Boundary terms in a cluster bound for the attractive Hubbard model on the diamond chain at n = 7/9

Spin-½ electrons move on an infinite one-dimensional lattice with sites A, B and C in each cell. Each cell's bonds, with the far end's cell offset in brackets, are A–B, A–C, B–A(1), C–A(1). Coordination numbers are 4 for A, and 2 for B and C.

  H = −Σ_bonds t T_ij + Σ_sites U d_i,

with T_ij = Σ_σ (c†_iσ c_jσ + h.c.), n_i = n_i↑ + n_i↓ and d_i = n_i↑ n_i↓. Here t = 1 and U = −4. There are n = 7/9 electrons per site, or 7/3 per cell, and e is the ground-state energy per site.

Take the cluster A0 B0 A1 B1, with sites numbered 1 to 4 in that order. Sites are named by position, so B1 is site B of cell 1. Which equalities between the means of equivalent operators raise its lower bound on e most, starting from equal weights?

Bounds are rounded outwards (lower ones down, upper ones up). Gaps and percentages come from the printed numbers.

Averaging a ground state over the lattice's symmetries keeps its energy and gives equivalent terms equal means. The equivalent sites are B ~ C. So if a cluster operator h has the same total coefficient, for each type of term, as one cell of H − μ Σ n_i, then 3e − (7/3)μ = ⟨h⟩, which is at least the lowest level λ of h over all sectors of particle number and Sᶻ. Each bound has its own best μ, and a cluster's means refer to a mixture of the lowest states of h with the right density. The cluster has the bonds 12 23 34. Equal weights give
  h = −(4/3)(T_12 + T_23 + T_34) − 2(d_1 + d_3) − 4(d_2 + d_4) − μ[0.5(n_1 + n_3) + (n_2 + n_4)],
and e ≥ −2.6603 at μ ≈ −2.74. The largest sector has 36 states. Some of the means that should agree are (uncertified)
  d_2 0.187, d_4 0.127;
  T_12 1.316, T_23 0.990, T_34 1.296;
  n_1 1.184, n_3 1.263;
  n_2 0.661, n_4 0.448.

Upper bounds come from trial states. Uncorrelated sites, filled at random so as to minimize just the on-site terms, have energy −14/9. A BCS state (on-site pair amplitudes up to 0.31) gives e ≤ −2.1189. Matrix-product states of bond dimension 16, 40 and 100 give e ≤ −2.1606, −2.1704 and −2.1715. A gap is the distance from a lower bound to −2.1715, relative to the energy −14/9 + 2.1715 ≈ 0.6159 gained over the uncorrelated sites.

If operators F and G are equivalent in the lattice, a multiple of F − G may be added to h, and the best one forces ⟨F⟩ = ⟨G⟩. We write P_ij = c†_i↑ c†_i↓ c_j↓ c_j↑ + h.c., X_ij = Σ_σ (c†_iσ c_jσ + h.c.) n_i,−σ and Y_ij = Σ_σ (c†_iσ c_jσ + h.c.)(n_i,−σ − n_j,−σ)². For the five types of operator whose means disagree most, among simple ones on up to three orbitals, imposing just the most violated relation gives
  n_3 T_12 − n_1 T_23, with mean 0.515: e ≥ −2.6519;
  n_2 T_34 − n_4 T_23, with mean 0.473: e ≥ −2.6315;
  n_2 n_3 − n_3 n_4, with mean 0.420: e ≥ −2.6274;
  Y_34 − Y_23, with mean 0.415: e ≥ −2.6472;
  T_12 − T_23, with mean 0.326: e ≥ −2.6500.
Each step below makes such trials and keeps the best, reoptimizing all coefficients. An arrow is a translation, and ~ another symmetry.
step | F | G | their sites | ⟨F⟩, ⟨G⟩ before | both after | lower bound | its rise as a share of the starting gap
1 | n_2 n_3 | n_3 n_4 | B0 A1 ~ A1 B1 | 0.626, 0.206 | 0.358 | −2.6274 | 6.7%
2 | Y_34 | Y_23 | A1 B1 ~ B0 A1 | 1.201, 0.800 | 0.976 | −2.6185 | 1.8%
3 | T_23 | T_34 | B0 A1 ~ A1 B1 | 1.208, 1.134 | 1.212 | −2.5986 | 4.1%
4 | T_23 | T_12 | B0 A1 ~ A0 B0 | 1.212, 1.055 | 1.158 | −2.5948 | 0.8%
5 | d_4 T_23 | d_2 T_34 | B1 B0 A1 ~ B0 A1 B1 | 0.246, 0.155 | 0.180 | −2.5868 | 1.6%
6 | n_2 T_34 | n_4 T_23 | B0 A1 B1 ~ B1 B0 A1 | 0.663, 0.530 | 0.631 | −2.5694 | 3.6%
7 | n_3 d_1 | n_1 d_3 | A1 A0 ~ A0 A1 | 0.479, 0.425 | 0.417 | −2.5637 | 1.2%
8 | n_3 T_12 | n_1 T_23 | A1 A0 B0 ~ A0 B0 A1 | 1.082, 0.832 | 1.037 | −2.5561 | 1.6%
9 | X_13 | X_31 | A0 A1 ~ A1 A0 | 0.162, 0.134 | 0.146 | −2.5551 | 0.2%
10 | Y_12 | Y_23 | A0 B0 ~ B0 A1 | 0.932, 0.906 | 0.908 | −2.5520 | 0.6%
11 | d_1 T_23 | d_3 T_12 | A0 B0 A1 ~ A1 A0 B0 | 0.356, 0.346 | 0.357 | −2.5513 | 0.1%
12 | P_34 | P_23 | A1 B1 ~ B0 A1 | 0.377, 0.350 | 0.361 | −2.5506 | 0.1%

At step 3 the largest mismatch, 0.104 between n_3 and n_1, would have gained 0.0012, against 0.0199 for the one kept. Steps 1, 2, 5, 6, 7, 8, 9, 10, 11 and 12 bring in operators that h did not contain. Rounded to three decimals, the final certificate, at μ = −2.629, adds to h
  0.234(n_2 n_3 − n_3 n_4) + 1.08(Y_34 − Y_23) + 1.138(T_23 − T_34) + 1.119(T_23 − T_12) + 1.432(d_4 T_23 − d_2 T_34) + 0.765(n_2 T_34 − n_4 T_23) + 0.727(n_3 d_1 − n_1 d_3) + 0.397(n_3 T_12 − n_1 T_23) + 0.275(X_13 − X_31) + 0.743(Y_12 − Y_23) + 0.46(d_1 T_23 − d_3 T_12) + 0.138(P_34 − P_23).
With 0, 1, 2, … electrons the lowest levels are about 0.00, −1.07, −1.517, −1.517, −1.518, −0.88, −0.34, 1.98, 3.77. The proved minimum gives e ≥ [−1.5178 − 2.629 × 7/3]/3 ≥ −2.5508. A separate certificate, not shown, has less rounded coefficients, and its own minimum over all particle numbers gives −2.5506.

Optimizing the weights of H's terms imposes 6 relations and gives −2.5512. Whole families, with S_i the spin at i, S_ij = ½ c†_i σ c_j + h.c. (σ being the Pauli matrices) and R_kij = c†_k↑ c†_k↓ (c_i↓ c_j↑ + c_j↓ c_i↑) + h.c., add to that:
family | more relations | lower bound | share of that gap closed
+ X_ij | 6 | −2.5448 | 1.7%
+ n_i d_j | 6 | −2.5476 | 0.9%
+ n_i n_j | 2 | −2.5491 | 0.6%
+ Y_ij | 2 | −2.5493 | 0.5%
+ S_i·S_j | 2 | −2.5496 | 0.4%
+ P_ij | 2 | −2.5501 | 0.3%
+ S_k·S_ij | 2 | −2.5503 | 0.2%
+ n_k S_i·S_j | 2 | −2.5504 | 0.2%
+ R_kij | 2 | −2.5506 | 0.2%
+ d_k S_i·S_j | 2 | −2.5506 | 0.2%
+ n_k T_ij | 2 | −2.5508 | 0.1%
+ the families on up to two orbitals together | 22 | −2.5432 | 2.1%
+ the families on up to three orbitals together | 34 | −2.5429 | 2.2%
The first eight families' largest mismatches at the optimized weights are X_12 0.643 against X_32 0.609; n_4 d_3 0.088 against n_2 d_3 0.074; n_3 n_4 0.389 against n_2 n_3 0.342; Y_34 0.916 against Y_23 0.894; S_2·S_3 −0.087 against S_1·S_2 −0.096; P_23 0.371 against P_12 0.343; S_4·S_23 −0.034 against S_2·S_34 −0.038; n_1 S_2·S_3 −0.071 against n_3 S_1·S_2 −0.078.
The families d_k T_ij and d_i d_j, with four relations in all, gain next to nothing alone and have no row. The last row took 0.2 s from a warm start, and the twelve chosen relations reach 93% of its gain over their starting point.

The gap 0.3714 of the best bound splits among the terms of H by the difference of their uncertified means:
term | coefficient per site | mean in the bound | in the best trial state | part of the gap
d_i on A | −4/3 | 0.384 | 0.512 | −0.171
d_i on B and C | −8/3 | 0.1885 | 0.1888 | −0.001
T_ij | −4/3 | 1.146 | 0.739 | 0.543

Result: −2.5429 ≤ e ≤ −2.1715, a gap of 60%. The lower bound comes from adding the families on up to three orbitals together, by a separate certificate that is not shown. The best mean-field energy found, −2.1189, is too high by 0.0526 to 0.4240.